Two qubits with XX coupling, and one mode with rotating-wave coupling

With Pauli matrices X, Y, Z and an untruncated oscillator a, in units of a's quantum,
H = 0.5(Z₁ + Z₂) + 0.5X₁X₂ + a†a + [(0.6X₁ − 0.6iY₁)a† + h.c.].
Bound the ground energy E from below, by sums of squares and by constraints on the ground state's moments.

Bounds are rounded outwards (lower ones down, upper ones up). Gaps and percentages come from the printed numbers.

H is real and commutes with Z₁Z₂(−1)^(a†a). A Ritz state with up to 4 quanta gives E ≤ −1.34469640, which is S ≈ 0.227 below the uncoupled level at −1.118. Dropping the square A†A with A = 0.6X₁ − 0.6iY₁ + a leaves −0.72 − 0.22Z₁ + 0.5Z₂ + 0.5X₁X₂, so E ≥ −1.5966, a gap of 1.1 S.

Any other squares A†A may be dropped too, if what remains acts on the qubits alone. Letting A combine a, a† and qubit operators of the same symmetry gives −1.4264, closing 68% of that gap. Further terms in A, the best pair first, with the runners-up in brackets:
Z₁a and Z₁a†: −1.34494, 99.9% closed (in their place, the pair with Z₁Z₂a would reach about −1.34764 and that with Y₁Y₂a −1.39207).

Pruned and rounded, such a certificate is H = R + Σ Qᵢⱼvᵢ†vⱼ, with Q positive semidefinite and given by its lower triangle:
v = (X₁, iY₁, X₂, X₁Z₂, Z₁X₂, a, a†, Z₁a, Z₁a†),
Q = [0.355; −0.022, 0.413; 0.113, 0.111, 0.081; 0.119, 0.14, 0.08, 0.094; 0.053, 0.086, 0.053, 0.05, 0.039; 0.122, −0.302, −0.091, −0.064, −0.091, 0.458; 0.083, 0.097, 0.056, 0.064, 0.035, −0.045, 0.046; −0.118, 0.298, 0, 0.065, 0, −0.045, 0.045, 0.45; 0.083, 0.097, 0.056, 0.065, 0.035, −0.045, 0.045, 0.045, 0.046].
Expanding reproduces H's terms with oscillators, here up to adjoints:
X₁a: 0.122 + 0.083 + 0.298 + 0.097 = 0.6
iY₁a: 0.118 + 0.083 + 0.302 + 0.097 = 0.6
a†a: 0.458 + 0.046 + 0.45 + 0.046 = 1
X₂a: −0.091 + 0.056 + 0.035 = 0
X₁Z₂a: −0.064 + 0.064 = 0
iY₁Z₂a: −0.065 + 0.065 = 0
Z₁X₂a: 0.056 − 0.091 + 0.035 = 0
a²: −0.045 + 0.045 = 0
Z₁a²: −0.045 + 0.045 = 0
Z₁a†a: −2·0.045 + 2·0.045 = 0
What remains is R = −1.074 + 0.26Z₁ + 0.262Z₂ + 0.102X₁X₂ − 0.1Y₁Y₂ + 0.28Z₁Z₂, whose lowest eigenvalue gives E ≥ −1.357. This short version closes 95% of the first gap.

Allowing every A that is linear in the oscillator is the same as minimizing ⟨H⟩ over moments of degree 2 with all ⟨A†A⟩ ≥ 0, and gives −1.34469642. An eigenstate also has ⟨[H, O]⟩ = 0.
A ground state has ⟨O†[H, O]⟩ ≥ 0 as well, since O cannot lower its energy. One case limits the fourth moment:
O = a²: ⟨1.2X₁a†²a − 1.2iY₁a†²a + 2a†²a²⟩ ≤ 0.

With O running over the products whose commutator fits the degree, and ⟨Oᵢ†[H, Oⱼ]⟩ a positive matrix, these constraints leave the bound at −1.34469642, a gap of 8.8e-8 S, both at degree 2 (27 moments, 40 ms) and at degree 4 (65 moments, 0.1 s). The solver's residuals are bounded with the ground state's ‖aᵏψ‖ ≤ 1.2ᵏ, which follows from taking those powers for O. Maximizing ⟨H⟩ under all the constraints gives E ≤ −1.3446959 with no trial state.

With ⟨H⟩ held below the Ritz bound, the squares and commutators of degree 4, with the limits on fourth moments, enclose these moments of the equal mixture of ground states:
moment | optimum with squares of degree 2 (uncertified) | proved
⟨Z₁⟩ | −0.020 | [−0.0200, −0.0199]
⟨Z₂⟩ | −0.823 | [−0.8229, −0.8228]
⟨X₁X₂⟩ | −0.532 | [−0.5325, −0.5324]
⟨X₁a⟩ | −0.520 | [−0.5204, −0.5203]
⟨iY₁a⟩ | −0.418 | [−0.4181, −0.4180]
⟨a²⟩ | 0.061 | [0.0613, 0.0614]
⟨a†a⟩ | 0.469 | [0.4690, 0.4691]